15 free fermions in a polyomino of 15 squares

· · · · · · A
· B C · D E F
G H I J K L ·
M N O · · · ·

A to O are unit squares. Spinless fermions fill the lowest 15 levels λₙ of the continuum −∇² in their union, which has hard walls. Bound each level and the total energy. Which particle numbers close a shell?

Bounds, including those on the gaps between levels, are rounded outwards (lower ones down, upper ones up). Gaps and percentages come from the printed bounds.

With area 15, the Li–Yau bound on the sum is 2π×15²/15 ≥ 94.24. Cutting the region into rectangles, and freeing each side that isn't entirely wall, lowers every level. A rectangle's levels are π² times the sum of (half-waves/length)² along x and y:

piece | size | hard on | levels/π²
AF | 1×2 | right, bottom, top | (1/2)² + (1/2)² = 1/2; (1/2)² + 1 = 5/4; too high: (1/2)² + (3/2)² = 5/2
BC | 2×1 | left, right, top | (1/2)² + (1/2)² = 1/2; 1 + (1/2)² = 5/4; too high: (1/2)² + (3/2)² = 5/2
DEKL | 2×2 | bottom, top | 0 + (1/2)² = 1/4; (1/2)² + (1/2)² = 1/2; 0 + 1 = 1; (1/2)² + 1 = 5/4; 1 + (1/2)² = 5/4; too high: 1 + 1 = 2
GHIMNO | 3×2 | left, bottom | (1/6)² + (1/4)² = 13/144; (1/2)² + (1/4)² = 5/16; (1/6)² + (3/4)² = 85/144; (5/6)² + (1/4)² = 109/144; (1/2)² + (3/4)² = 13/16; too high: (5/6)² + (3/4)² = 181/144
J | 1×1 | bottom, top | 0 + 1 = 1; too high: 1 + 1 = 2

Hard partitions raise every level:

piece | size | levels/π²
AF, GM | 1×2 | 1 + (1/2)² = 5/4; 1 + 1 = 2; too high: 1 + (3/2)² = 13/4
BCHINO | 2×3 | (1/2)² + (1/3)² = 13/36; (1/2)² + (2/3)² = 25/36; 1 + (1/3)² = 10/9; (1/2)² + 1 = 5/4; 1 + (2/3)² = 13/9; 1 + 1 = 2; too high: (1/2)² + (4/3)² = 73/36
DEKL | 2×2 | (1/2)² + (1/2)² = 1/2; (1/2)² + 1 = 5/4; 1 + (1/2)² = 5/4; 1 + 1 = 2; too high: (1/2)² + (3/2)² = 5/2
J | 1×1 | 1 + 1 = 2; too high: 1 + 2² = 5

Crouzeix–Raviart levels μₙ on triangles of diameter at most h give 1/λₙ ≤ 1/μₙ + (0.1893h)² (Liu). This proves λ₁₈ ≥ 21.5, which lets the Lehmann–Goerisch method turn 17 piecewise polynomial Ritz functions into lower bounds. Level by level, there are four lower bounds and two upper ones:

n | ≥ cut | ≥ enclosing 7×4 box | ≥ Liu | ≥ Lehmann | ≤ Ritz | ≤ partitioned
1 | 0.89 | 0.81 | 2.56 | 2.58884 | 2.58885 | 3.57
2 | 2.46 | 1.42 | 4.44 | 4.48684 | 4.48686 | 4.94
3 | 3.08 | 2.42 | 5.33 | 5.37369 | 5.37371 | 6.86
4 | 4.93 | 2.66 | 6.90 | 6.98168 | 6.98171 | 10.97
5 | 4.93 | 3.27 | 8.58 | 8.74621 | 8.74629 | 12.34
6 | 4.93 | 3.83 | 9.46 | 9.60950 | 9.60956 | 12.34
7 | 5.82 | 4.28 | 10.63 | 10.78224 | 10.78231 | 12.34
8 | 7.47 | 5.65 | 10.97 | 11.11184 | 11.11190 | 12.34
9 | 8.01 | 5.69 | 12.15 | 12.29215 | 12.29221 | 12.34
10 | 9.86 | 5.75 | 12.94 | 13.11198 | 13.11206 | 14.26
11 | 9.86 | 6.35 | 13.32 | 13.51197 | 13.51204 | 19.74
12 | 12.33 | 7.36 | 14.79 | 15.00798 | 15.00808 | 19.74
13 | 12.33 | 7.50 | 15.50 | 15.77725 | 15.77742 | 19.74
14 | 12.33 | 7.86 | 17.56 | 17.87640 | 17.87668 | 19.74
15 | 12.33 | 8.77 | 19.17 | 19.49060 | 19.49384 | 19.74

Below, bracketing sums the cut and partitioned columns, and the finer Liu row and the last row sum theirs. The other rows are separate runs. Rows with a polynomial degree use Lehmann–Goerisch and Ritz, on meshes that are plain or graded towards the re-entrant corners. Liu's totals are compared with the last upper bound.

method | size | total ≥ | total ≤ | gap/upper | time
bracketing | 5 and 5 pieces | 111 | 201 | 45% | –
Liu, h = 0.50 | 336 edges | 137.6 | – | 17% | 30 ms
Liu, h = 0.13 | 5664 edges | 164.3 | – | 1.5% | 0.4 s
degree 2 | 97 functions | no bound, as Ritz value 17 is 23.44 | 177.2 | – | 5 ms
degree 3 | 235 functions | 162.7 | 167.8 | 3.0% | 20 ms
degree 3, graded | 847 functions | 165.0 | 167.2 | 1.3% | 40 ms
degree 5, graded | 4171 functions | 166.7491 | 166.7536 | 0.0027% | 0.3 s

With λ₁₆ ≥ 19.63775, the lower bounds' mean spacing is 1.14. The widest proved gaps follow 13 particles (at least 2.09, or 1.8 spacings), one particle (at least 1.89, or 1.7 spacings) and four particles (at least 1.76, or 1.5 spacings). Even the narrowest, after 15 particles, is at least 0.14, so all 15 levels are simple.